Glauber dynamics of a lattice gas on the triangular lattice

Every site of the triangular lattice (each site has 6 neighbours) has a particle (●) or none (○). A configuration's weight has a factor 1/3 per bond with both ends occupied and 2/3 per particle. At rate 1 each site is redrawn given the rest. Bound the generator's least nonzero decay rate Δ, for all large periodic systems whose sides are multiples of 6 cells.

All bounds and ranges are rounded outwards (lower limits down, upper ones up). The percentage width comes from the printed bounds.

Dobrushin's bound. A one-site difference between two coupled copies heals at rate 1. It spreads to a neighbour no faster than its influence, the total variation by which it changes that neighbour's law. So Δ ≥ 1 − Σ influence. Throughout, outside neighbours are treated as independent, even if shared or adjacent, which only adds cases. A site's law, as one neighbour (the partner) changes, with one row for each value of its odds:
other neighbours | odds ●:○ without the partner | P(●) if the partner is ●, ○ | influence (decimals rounded up)
●●●●● | 2:729 | 2/2189, 2/731 | 0.0019
●●●●○ | 2:243 | 2/731, 2/245 | 0.0055
●●●○○ | 2:81 | 2/245, 2/83 | 324/20335
●●○○○ | 2:27 | 2/83, 2/29 | 108/2407
●○○○○ | 2:9 | 2/29, 2/11 | 36/319
○○○○○ | 2:3 | 2/11, 2/5 | 12/55
Here 1 − (6·12/55) is −17/55, so it fails.

Pairs. Minus the generator is a sum H of projectors hₓ = 1 − (conditional average over site x), which commute unless adjacent, so H² ≥ H + Σ{h,h′} over bonds. Also {h,h′} ≥ −c(h + h′), with c the two sites' maximal correlation given the rest. The largest distinct values:
their odds without each other | joint weights | c²
2:3, 2:3 | [[4,18], [18,27]] | 216²/(22·45·22·45) = 144/3025
So the largest c equals the largest influence, and this gains nothing on Dobrushin.

The coefficient of h may depend on the other sites, which h leaves alone. An exact check shows {h,h′} + ah + a′h′ ≥ 0 with these a, listed by the site's odds without its partner, for partner ●, ○:
2:729 → −0.071, 0.204; 2:243 → 0.138, 0.006; 2:81 → 0.223, 0.015; 2:27 → 0.286, 0.039; 2:9 → 0.373, 0.091; 2:3 → 0.444, 0.15
Over its bonds, a site's a add up to −6·0.071 = −0.426 amid ●●●●●●; 0.204 + 5·0.138 = 0.894 amid ●●●●●○; 2·0.006 + 4·0.223 = 0.904 amid ●●●●○○; 3·0.015 + 3·0.286 = 0.903 amid ●●●○○○; 4·0.039 + 2·0.373 = 0.902 amid ●●○○○○; 5·0.091 + 0.444 = 0.899 amid ●○○○○○; 6·0.15 = 0.9 amid ○○○○○○. The largest possible sum is 0.904, so Δ ≥ 0.096.

Clusters. A semidefinite program shares the products in H² among the bonds and the connected sets of k sites, so that each set's Σb{h,h′} + Σah is ≥ 0 for every boundary. Then Δ ≥ 1 − Σa, summed over the sets that contain a site.
k | shapes | boundary cases | Δ ≥ (each a constant) | Δ ≥ (each a depends on the neighbours) | unknowns in the latter | seconds
2 | 1 | 21 | fails (≈ −0.31) | 0.101 | 12 | 0.02
3 | 2 | 161 | 0.346 | 0.458 | 57 | 0.3
4 | 4 | 1220 | 0.387 | 0.473 | 180 | 15
Without the positive products of non-neighbours, k = 4 gives 0.464.

Upper bound. Δ ≤ ⟨H²⟩/⟨H⟩ for any test function. Take Σεₓuₓ, with u = 1, 0 on ●, ○ and ε having phases in multiples of π/3 whose differences have mean cosine −1/2 (averaging over the pattern's symmetric images gives every such bond that mean). With dₓ = hₓuₓ, the ratio is 1 + 2Σ_bonds Re(ε*ε′)⟨dd′⟩/Σ_sites |ε|²⟨d²⟩. Each average lies between its extremes over all boundary conditions of a surrounding patch:
patch | ⟨d²⟩ | ⟨dd′⟩ | Δ ≤
10 sites (0.01 s) | 0.107 to 0.217 | 0.0134 to 0.0413 | 0.815
14 sites (0.02 s) | 0.108 to 0.19 | 0.0135 to 0.0344 | 0.787
20 sites (0.4 s) | 0.114 to 0.149 | 0.0139 to 0.0251 | 0.721
Per cell, the last is 1 + (−3·0.0139)/(0.149). So 0.473 ≤ Δ ≤ 0.721, a width of 34% of the upper bound.